Testing second-order perturbation theory for a quadratic-plus-quartic potential on the half-line

(a) A particle on the half-line x > 0, with ψ(0) = 0, has H = −d²/dx² + V with V = x⁴/5 + x²/3 (ħ²/2m = 1). E₀ is its lowest energy. Let C be the energy through second order in P = x⁴/5 − 2x²/3. First order is too high and the second-order term is negative, which suggests E₀ ≥ C. Prove or refute this.
(b) As in (a), with V = x⁴/3 + x²/3 and P = x⁴/3 − 2x²/3.
(c) As in (a), with V = x⁴ + x²/3 and P = x⁴ − 2x²/3.

Bounds are rounded outwards (lower ones down, upper ones up), and in the proof C is rounded towards E₀. Gaps and percentages come from the rounded numbers as printed.

(a) Writing ψ = xf(x) makes f a radial function in 3 dimensions, with ∇²f = f″ + 2f′/x and weight x².

Without P the state is φ = e^(−x²/2), at energy 3. Averaging over the normalized φ², ⟨xⁿ⁺²⟩/⟨xⁿ⟩ = (n + 3)/2, so ⟨x²⟩ = 3/2, ⟨x⁴⟩ = 15/4, ⟨x⁶⟩ = 105/8 and ⟨x⁸⟩ = 945/16. Then the first order is ⟨x⁴/5 − 2x²/3⟩ = 3/4 − 1 = −1/4. The correction gφ solves −∇²g + 2xg′ = −x⁴/5 + 2x²/3 − 1/4, and matching powers gives g = x²/24 − x⁴/40. The second order is
  ⟨g(P + 1/4)⟩ = ⟨−x⁸/200 + x⁶/40 − 49x⁴/1440 + x²/96⟩ = −189/640 + 21/64 − 49/384 + 1/64 = −19/240
so C = 3 − 1/4 − 19/240 = 641/240 < 2.6709.

Let E₁ be the next level. The harmonic potential V₀ = 16x²/9 has levels eₙ = (4/3)(4n + 3). Since
  V − V₀ + 21/8 = x⁴/5 − 13x²/9 + 21/8 = (1/5)(x² − 65/18)² + 11/648 ≥ 0
min–max gives E₁ ≥ 28/3 − 21/8 = 161/24 > 13/2. If E₁ ≥ ρ, then (H − E₀)(H − ρ) ≥ 0, so a state of mean energy η < ρ and variance σ² gives Temple's bounds η − σ²/(ρ − η) ≤ E₀ ≤ η.

For f = φ = e^(−3x²/5), (H − 18/5)f = (x⁴/5 − 83x²/75)φ. Averaging over the normalized φ², ⟨xⁿ⁺²⟩/⟨xⁿ⟩ = 5(n + 3)/12, so ⟨x²⟩ = 5/4, ⟨x⁴⟩ = 125/48, ⟨x⁶⟩ = 4375/576 and ⟨x⁸⟩ = 21875/768. Then
  (f, (H − 18/5)f) = ⟨x⁴/5 − 83x²/75⟩ = 25/48 − 83/60 = −69/80
  ‖(H − 18/5)f‖² = ⟨x⁸/25 − 166x⁶/375 + 6889x⁴/5625⟩ = 875/768 − 2905/864 + 6889/2160 = 1237/1280
so η = 18/5 − 69/80 = 219/80 and σ² = 1237/1280 − (69/80)² = 89/400. Thus E₀ ≥ 219/80 − (89/400)/(13/2 − 219/80) = 12899/4816 > 2.6783. That exceeds C, so the claim is true here.

So 2.6783 ≤ E₀ ≤ 2.7375, a gap of 2.2% of the zero-point energy. Numerically (uncertified) E₀ ≈ 2.70676. On the same scale the lower bound misses it by 1.1%, and the upper by 1.1%. C ≈ 2.67083 lies below the numerical E₀ by 1.3% of that scale.

(b) Without P the state is φ = e^(−x²/2), at energy 3. Averaging over the normalized φ², ⟨xⁿ⁺²⟩/⟨xⁿ⟩ = (n + 3)/2, so ⟨x²⟩ = 3/2, ⟨x⁴⟩ = 15/4, ⟨x⁶⟩ = 105/8 and ⟨x⁸⟩ = 945/16. Then the first order is ⟨x⁴/3 − 2x²/3⟩ = 5/4 − 1 = 1/4. The correction gφ solves −∇²g + 2xg′ = −x⁴/3 + 2x²/3 + 1/4, and matching powers gives g = −x⁴/24 − x²/24. The second order is
  ⟨g(P − 1/4)⟩ = ⟨−x⁸/72 + x⁶/72 + 11x⁴/288 + x²/96⟩ = −105/128 + 35/192 + 55/384 + 1/64 = −23/48
so C = 3 + 1/4 − 23/48 = 133/48 < 2.771.

For real W(x), integrating ‖f′ + Wf‖² by parts gives H = A†A + U, with A = d/dx + W and U = V + div W − W², where div W = W′ + 2W/x (it is enough to treat f that vanish near x = 0). As A†A ≥ 0, E₀ ≥ inf U, and a number lies under U if the difference can be written with no negative term. With W = bx² + ax, U = (1/3 − b²)x⁴ − 2abx³ + (1/3 − a²)x² + 4bx + 3a, and inf U is largest near a = 0.970 and b = 0.179. For W = x²/6 + x,
  div W = 2x/3 + 3 and W² = x⁴/36 + x³/3 + x²
  U = 11x⁴/36 − x³/3 − 2x²/3 + 2x/3 + 3
  U − 233/81 = 11x⁴/36 − x³/3 − 2x²/3 + 2x/3 + 10/81 = (x − 4/3)²(11x²/36 + 13x/27 + 11/162) + (1/162)(x − 2/3)² ≥ 0
so E₀ ≥ 233/81 > 2.876. That exceeds C, so the claim is true here.

Upper bound. The mean energy of any trial state is at least E₀. The state f = e^(−ax²/2) has ⟨xⁿ⁺²⟩/⟨xⁿ⟩ = (n + 3)/(2a), and kinetic energy 3a/2. So ⟨H⟩ = 3a/2 + 5/(4a²) + 1/(2a), which has a minimum near a = 1.28, and a = 4/3 gives E₀ ≤ 2 + 45/64 + 3/8 = 197/64 < 3.079.

A more flexible state does better. Take f = (1 + 3x²/8)φ with φ = e^(−7x²/8), so that f′/φ = −21x³/32 − x. Averaging over the normalized φ², ⟨xⁿ⁺²⟩/⟨xⁿ⟩ = 2(n + 3)/7, so ⟨x²⟩ = 6/7, ⟨x⁴⟩ = 60/49, ⟨x⁶⟩ = 120/49 and ⟨x⁸⟩ = 2160/343. Then
  norm = ⟨9x⁴/64 + 3x²/4 + 1⟩ = 135/784 + 9/14 + 1 = 1423/784
  kinetic = ⟨441x⁶/1024 + 21x⁴/16 + x²⟩ = 135/128 + 45/28 + 6/7 = 3153/896
  potential = ⟨3x⁸/64 + 19x⁶/64 + 7x⁴/12 + x²/3⟩ = 405/1372 + 285/392 + 5/7 + 2/7 = 5549/2744
and E₀ ≤ (3153/896 + 5549/2744)/(1423/784) < 3.053.

So 2.876 ≤ E₀ ≤ 3.053, a gap of 5.8% of the zero-point energy. Numerically (uncertified) E₀ ≈ 3.0500. On the same scale the lower bound misses it by 5.7%, and the upper bounds 3.079 and 3.053 by 0.95% and 0.098%. C ≈ 2.7708 lies below the numerical E₀ by 9.2% of that scale.

(c) Without P the state is φ = e^(−x²/2), at energy 3. Averaging over the normalized φ², ⟨xⁿ⁺²⟩/⟨xⁿ⟩ = (n + 3)/2, so ⟨x²⟩ = 3/2, ⟨x⁴⟩ = 15/4, ⟨x⁶⟩ = 105/8 and ⟨x⁸⟩ = 945/16. Then the first order is ⟨x⁴ − 2x²/3⟩ = 15/4 − 1 = 11/4. The correction gφ solves −∇²g + 2xg′ = −x⁴ + 2x²/3 + 11/4, and matching powers gives g = −x⁴/8 − 11x²/24. The second order is
  ⟨g(P − 11/4)⟩ = ⟨−x⁸/8 − 3x⁶/8 + 187x⁴/288 + 121x²/96⟩ = −945/128 − 315/64 + 935/384 + 121/64 = −383/48
so C = 3 + 11/4 − 383/48 = −107/48 < −2.229.

With W = ax, U = x⁴ + (1/3 − a²)x² + 3a, and inf U is largest near a = 1.52. For W = 3x/2,
  div W = 9/2 and W² = 9x²/4
  U = x⁴ − 23x²/12 + 9/2
  U − 7/2 = x⁴ − 23x²/12 + 1 = (x² − 1)² + x²/12 ≥ 0
so E₀ ≥ 7/2 = 3.5. That exceeds C, so the claim is true here.

Upper bound. The state f = e^(−ax²/2) has ⟨xⁿ⁺²⟩/⟨xⁿ⟩ = (n + 3)/(2a), and kinetic energy 3a/2. So ⟨H⟩ = 3a/2 + 15/(4a²) + 1/(2a), which has a minimum near a = 1.77, and a = 5/3 gives E₀ ≤ 5/2 + 27/20 + 3/10 = 83/20 = 4.15.

A more flexible state does better. Take f = (1 + 3x²/4)φ with φ = e^(−5x²/4), so that f′/φ = −15x³/8 − x. Averaging over the normalized φ², ⟨xⁿ⁺²⟩/⟨xⁿ⟩ = (n + 3)/5, so ⟨x²⟩ = 3/5, ⟨x⁴⟩ = 3/5, ⟨x⁶⟩ = 21/25 and ⟨x⁸⟩ = 189/125. Then
  norm = ⟨9x⁴/16 + 3x²/2 + 1⟩ = 27/80 + 9/10 + 1 = 179/80
  kinetic = ⟨225x⁶/64 + 15x⁴/4 + x²⟩ = 189/64 + 9/4 + 3/5 = 1857/320
  potential = ⟨9x⁸/16 + 27x⁶/16 + 3x⁴/2 + x²/3⟩ = 1701/2000 + 567/400 + 9/10 + 1/5 = 421/125
and E₀ ≤ (1857/320 + 421/125)/(179/80) = 73369/17900 < 4.099.

So 3.500 ≤ E₀ ≤ 4.099, a gap of 15% of the zero-point energy. Numerically (uncertified) E₀ ≈ 4.0940. On the same scale the lower bound misses it by 15%, and the upper bounds 4.150 and 4.099 by 1.4% and 0.12%. C ≈ −2.2292 lies below the numerical E₀ by 154% of that scale.